O(3) quantum rotors on the checkerboard lattice

Each site of the infinite checkerboard lattice (a square lattice with both diagonals in every second square) has a unit vector n with 3 components, whose squared angular momentum L² has levels l(l + 1). A site has 4 square bonds and 2 diagonal bonds.
H = ½ Σ L_i² − (1/3) Σ_square n_i·n_j − (1/6) Σ_diagonal n_i·n_j.
Bound the ground-state energy per site, e.

Bounds are rounded outwards (lower ones down, upper ones up). Gaps come from the printed bounds.

Write the coupling as −(5/6)n·γn, where the matrix γ has 0.2 on square bonds and 0.1 on diagonal bonds. Then −1 ≤ γ ≤ 1, and dropping L² gives e ≥ −5/6. Next give each bond the share |γ_ij| of its ends' kinetic energy. Its ground state is rotation invariant, and there it is |γ_ij| times the pendulum L² − (5/3) cos θ, with cos θ = n_i·n_j, which is tridiagonal on the zonal harmonics C_l, since cos θ C_l = ((l + 1)C_(l+1) + l C_(l−1))/(2l + 1). Its off-diagonal entries are negative, so putting any positive numbers in place of the C_l bounds it by the least ratio of a row's value to its C_l. Successive ratios C_l/C_(l−1) = 0.243, 0.106, 0.0624, 1, 1, … give at least −0.4051. The shares add up to ½ per site, so e ≥ −0.203.

Completing a square gives L_i² ≥ div F_i − F_i² for any tangent field F_i. For a matrix B = b(γ), let F_i be the part of (Bn)_i tangent to the sphere, and s = n_i·(Bn)_i. Then L_i² ≥ 2(B_ii − s) + s² − (Bn)_i², and s² − 2s ≥ −1. What is left of H is a quadratic form in unit vectors, which its extreme eigenvalue bounds, so
e ≥ tr b − 1/2 − ½ max(b² + (5/3)γ),
with the trace taken per site and the maximum over −1 ≤ γ ≤ 1. Closed walks, with steps u = 0.2 and v = 0.1, give tr γ² = 4u² + 2v² = 0.18, tr γ³ = 12u²v = 0.048, tr γ⁴ = 36u⁴ + 40u²v² + 6v⁴ = 0.0742, tr γ⁵ = 240u⁴v + 100u²v³ = 0.0424 and tr γ⁶ = 400u⁶ + 1140u⁴v² + 264u²v⁴ + 20v⁶ = 0.044916, while tr γ = 0.
b = 1.308 − 0.637γ has tr b = 1.308 and b² + (5/3)γ = 1.710864 + (103/375000)γ + 0.405769γ² ≤ 2.117, so e ≥ −0.251.
b = 1.337 − 0.679γ − 0.29γ² has tr b = 1.2848 and b² + (5/3)γ = 1.787569 − (223469/1500000)γ − 0.314419γ² + 0.39382γ³ + 0.0841γ⁴ ≤ 1.8021, so e ≥ −0.117.
b = 1.328 − 0.637γ − 0.246γ² − 0.133γ³ has tr b ≈ 1.27734 and b² + (5/3)γ = 1.763584 − (2363/93750)γ − 0.247607γ² − 0.039844γ³ + 0.229958γ⁴ + 0.065436γ⁵ + 0.017689γ⁶ ≤ 1.7643, so e ≥ −0.105.
The spherical model's b = √(5/3 − (5/3)γ) has tr b ≥ 1.2477 by Gauss quadrature, so e ≥ −0.086, which is the spin-wave energy less 1/2.

From above, independent rotors with |ψ|² = exp(κ cos θ) have ⟨cos θ⟩ = m(κ) = coth κ − 1/κ and energy ¼κm − (5/6)m². At κ = 0.89, m = 0.2821 and e ≤ −0.003. Let h = (5/3)γn. The Jastrow state |ψ|² = exp(½β Σ n·h) has, by parts, the energy (¼β − ½)⟨n·h⟩. Take β = 0.86. Given the neighbours, n·h has the mean |h|m(β|h|). As m(x)/x falls, |h| ≤ 5/3, and ⟨h²⟩ ≥ 1/2 by Griffiths' inequality, ⟨n·h⟩ ≥ 0.3m(43/30) ≥ 0.1268, and e ≤ −0.036. Let |ψ|² be the distribution of the directions of Gaussian vectors, each component with covariance R = (5/3 + 0.37 − (5/3)γ)^(−1/2). Their correlation ρ ≥ 0.114 and 0.0792 across bonds gives ⟨n_i·n_j⟩ = (8/(3π))ρ ₂F₁(½, ½; 5/2; ρ²) ≥ 0.0968 and 0.0672. The kinetic energy is ⅛ of the Fisher information under rotations, which forgetting the lengths can't raise. So it is at most ¾(R_ii (R⁻¹)_ii − 1) ≤ 0.0413, and e ≤ 0.0413 − 2/3 × 0.0968 − 1/6 × 0.0672 ≤ −0.034.

The table collects the lower bounds, by the degree of b. Gaps to −0.036 are relative to the best trial state's |e|, 0.036.
method | e ≥ | gap | seconds
single bonds | −0.203 | 464% | –
degree 1 | −0.251 | 597% | 0.003
degree 2 | −0.117 | 225% | 0.006
degree 3 | −0.105 | 192% | 0.009
degree 5 | −0.092 | 156% | 0.01
degree 8 | −0.088 | 144% | 0.03
square root | −0.086 | 139% | 0.09
So −0.086 ≤ e ≤ −0.036. Second-order perturbation theory gives −(2 × 1/9 + 1/36)/6 ≈ −0.042, which isn't excluded. Spin waves give −5/6 + 1.248 ≈ 0.41, above a trial state.

With N components, the coupling scaled as N(N − 1), and the better lower bound's gap relative to the size of the upper bound:
N | factor | e ≥ (bonds) | e ≥ (square root) | e ≤ | state | gap
2 | 1/3 | −0.0693 | −0.0426 | −0.0122 | Jastrow | 249%
5 | 10/3 | −0.662 | −0.221 | −0.133 | Gaussian | 66%
9 | 12 | −2.341 | −0.694 | −0.530 | Gaussian | 31%
16 | 40 | −7.739 | −2.161 | −1.863 | Gaussian | 16%
32 | 496/3 | −31.81 | −8.58 | −7.96 | Gaussian | 7.8%